3-state Potts model on the tetragonal lattice of chains, with J₁, J₂, J₃ and J₃′

The infinite tetragonal lattice of chains consists of the integer points (x, y, z), with metric R² = 3x² + 3y² + z². Each site has one of 3 colours s, and H = Σ J δ(sᵢ, sⱼ), counting each pair once, with couplings labelled by symmetry class.

class | R² | example | pairs per site
1 | 1 | (0,0,0) to (0,0,1) | 1
2 | 3 | (0,0,0) to (1,0,0) | 2
3 | 4 | (0,0,0) to (1,0,1), Δz = ±1 | 4
3′ | 4 | (0,0,0) to (0,0,2), Δz = ±2 | 1

Bound the ground-state energy per site, E₀, for (J₁, J₂, J₃, J₃′) = (−6, 1, −2, 1) and (4, 1, 1, 1).

With spatial averages P = ⟨δ(sᵢ, sⱼ)⟩, the energy per site is E = J₁P₁ + 2J₂P₂ + 4J₃P₃ + J₃′P₃′. An inequality that holds in every state of a small cluster can be averaged over all the cluster's symmetry images. That makes it a linear constraint on these moments in any configuration, periodic or not. Below, a, b, c, … are the values on a cluster's sites, in order, and brackets give the classes of their pairs. Each step adds a constraint that the last optimum violates, and minimizes E again. The steps were picked from a wider search, with the final certificate known.

For (−6, 1, −2, 1), E = −6P₁ + 2P₂ − 8P₃ + P₃′. Term by term, E ≥ −14 at the moments (P₁, P₂, P₃, P₃′) = (1, 0, 1, 0).
On the right triangle a (0,0,0), b (1,0,0), c (0,0,1) [ac in class 1; ab in 2; bc in 3], weights 1, 1, −1 give ⟨Σ N²⟩ = 3 − 2P₁ + 2P₂ − 2P₃ ≥ 1, or L₁ = 1 − P₁ + P₂ − P₃ ≥ 0. Here N is the total weight of the sites of one colour, and 3 integers with a given sum have the least Σ N² when as equal as possible. It was −1 at the last optimum; now linear programming gives E ≥ −12 at (1, 1, 1, 0).
On the straight row a (0,0,0), b (0,0,1), c (0,0,2) [ab, bc in 1; ac in 3′], weights 1, −1, 1 give ⟨Σ N²⟩ = 3 − 4P₁ + 2P₃′ ≥ 1, or L₂ = 1 − 2P₁ + P₃′ ≥ 0. It was −1; now E ≥ −11 at (1, 1, 1, 1).
The certificate is E + 11 = 2L₁ + L₂ + 2(1 − P₁) + 6(1 − P₃), in which no term is negative. From above, a search of periodic cells suggests colour 1 everywhere. Per cell 1 of 1, 2 of 2, 4 of 4 and 1 of 1 pairs are alike, which matches the optimum, so E₀ = −11.
Relative to the ordering energy (a uniformly random configuration’s energy minus this one’s), −11/3 + 11 = 22/3, the gap went 41%, 14%, 0, and dropping one constraint reopens it to 27% (L₁) or 14% (L₂). For general couplings the multipliers are 2J₂ on L₁, J₃′ on L₂, −J₁ − 2J₂ − 2J₃′ on (1 − P₁) and −2J₂ − 4J₃ on (1 − P₃). Varying J₃ alone, the proof holds for J₃ ≤ −1/2. Above −1/2 the structure is beaten by colour 1 where x + y ≡ 0 mod 2; otherwise colour 2 (2-site cell), with moments (1, 0, 0, 1).

For (4, 1, 1, 1), E = 4P₁ + 2P₂ + 4P₃ + P₃′. With L₁ and L₂, E ≥ 0 at (0, 0, 0, 0).
On a (0,0,−1), b (0,0,0), c (1,0,0), d (0,0,1) [ab, bd in 1; bc in 2; ac, cd in 3; ad in 3′], unit weights give ⟨Σ N²⟩ = 4 + 4P₁ + 2P₂ + 4P₃ + 2P₃′ ≥ 4+1+1, or L₃ = −1 + 2P₁ + P₂ + 2P₃ + P₃′ ≥ 0. It was −1; now E ≥ 1 at (0, 0, 0, 1).
On the rectangle a (0,0,0), b (1,0,0), c (0,0,1), d (1,0,1) [ac, bd in 1; ab, cd in 2; ad, bc in 3], unit weights give ⟨Σ N²⟩ = 4 + 4P₁ + 4P₂ + 4P₃ ≥ 4+1+1, or L₄ = −1 + 2P₁ + 2P₂ + 2P₃ ≥ 0. It was −1; now E ≥ 3/2 at (0, 1/2, 0, 1/2).
The certificate is E − 3/2 = L₃ + (1/2)L₄ + P₁ + P₃. Take colour 1 where 2x + 2y + z ≡ 0 mod 4; colour 2 for 2; otherwise colour 3 (4-site cell). Per cell 0 of 4, 4 of 8, 0 of 16 and 2 of 4 pairs are alike, which matches the optimum, so E₀ = 3/2.
Relative to the ordering energy, 11/3 − 3/2 = 13/6, the gap went 69%, 23%, 0, and dropping one constraint reopens it to 23% (L₃) or 23% (L₄). As P₂ = 1/2 + (1/2)L₄ − P₁ − P₃, any configuration within ε of E₀ has 1/2 − ε ≤ P₂ ≤ 1/2 + ε.

The searches whose results were kept took 0.4 s.